Ground state of 6 particles with the Yukawa repulsion exp(−3r)/r in a hard-walled disc

6 identical classical particles are confined to the disc ρ ≤ 1 in 2 dimensions. Each of the 15 pairs adds v = exp(−3r)/r, with r the straight-line distance. Enclose the lowest energy E₀ over all configurations.

Bounds are rounded outwards (lower ones down, upper ones up). Gaps come from the printed bounds.

The tangent in r² at r = 1.55 gives v ≥ 0.023595 − 0.0072537r² (rounded outwards). All points lie in a ball of squared radius 1, so Σ_pairs r² ≤ 36, and E₀ ≥ 0.092. A regular 6-gon at ρ = 1 has the distances 1, 1.732, 2. Unrounded, they give v = 0.0497871, 0.00319727, 0.00123938, so E₀ ≤ 0.321625.

The best of 600 numerical descents (6 mirror lines), with its particles grouped by ρ, and with distances and energies from the unrounded positions:
particles | ρ | azimuths φ (°) | nearest r | Σv within
6 | 1 | 0 60 120 180 240 300 | 1 | 0.3216241
The total, verified and rounded up, gives E₀ ≤ 0.321625.

Let K(x, x′) = Σ_m K_m(ρ, ρ′) cos m(φ − φ′). If each K_m is a positive semidefinite form in a few functions of ρ, then Σ_ij K, with i = j included, is a sum of squares. Subtracting it and sharing the one-body terms among the pairs gives E₀ ≥ 15 min [v − 2K(x, x′) + W(x) + W(x′)] with W = −K(x, x)/5. With functions adapted to the trial configuration above, a semidefinite program picks K at sampled positions, and the minimum is then bounded rigorously on small cells that cover all positions. Its dual, the relaxed optimum, is a pair distribution that no configuration need have. The table gives its (uncertified) particle count and mean ρ. Gaps are relative to 6a|v′(a)| = 1.19, with a = 1.00 the median nearest distance.
functions for m = 0, 1, … | relaxed optimum | lower bound | gap | seconds
2 1 1 | 6 at 1 | 0.204 | 9.9% | 6.6
3 1 1 1 | 6 at 1 | 0.2887 | 2.8% | 6.6
4 2 2 2 1 1 | 6 at 1 | 0.321578 | 0.0039% | 5.7

A harmonic costs nothing on a thin ring where its own sum vanishes. On the trial's largest row, the unrounded angles give Σ_ij cos m(φ − φ′) = 0 for m = 1 to 5. Most of the best kernel's gap of 4.7×10⁻⁵ is lost in passing from sampled positions to whole cells.

In all, 0.321578 ≤ E₀ ≤ 0.321625, a gap of 0.0039% against the tangent's 19%.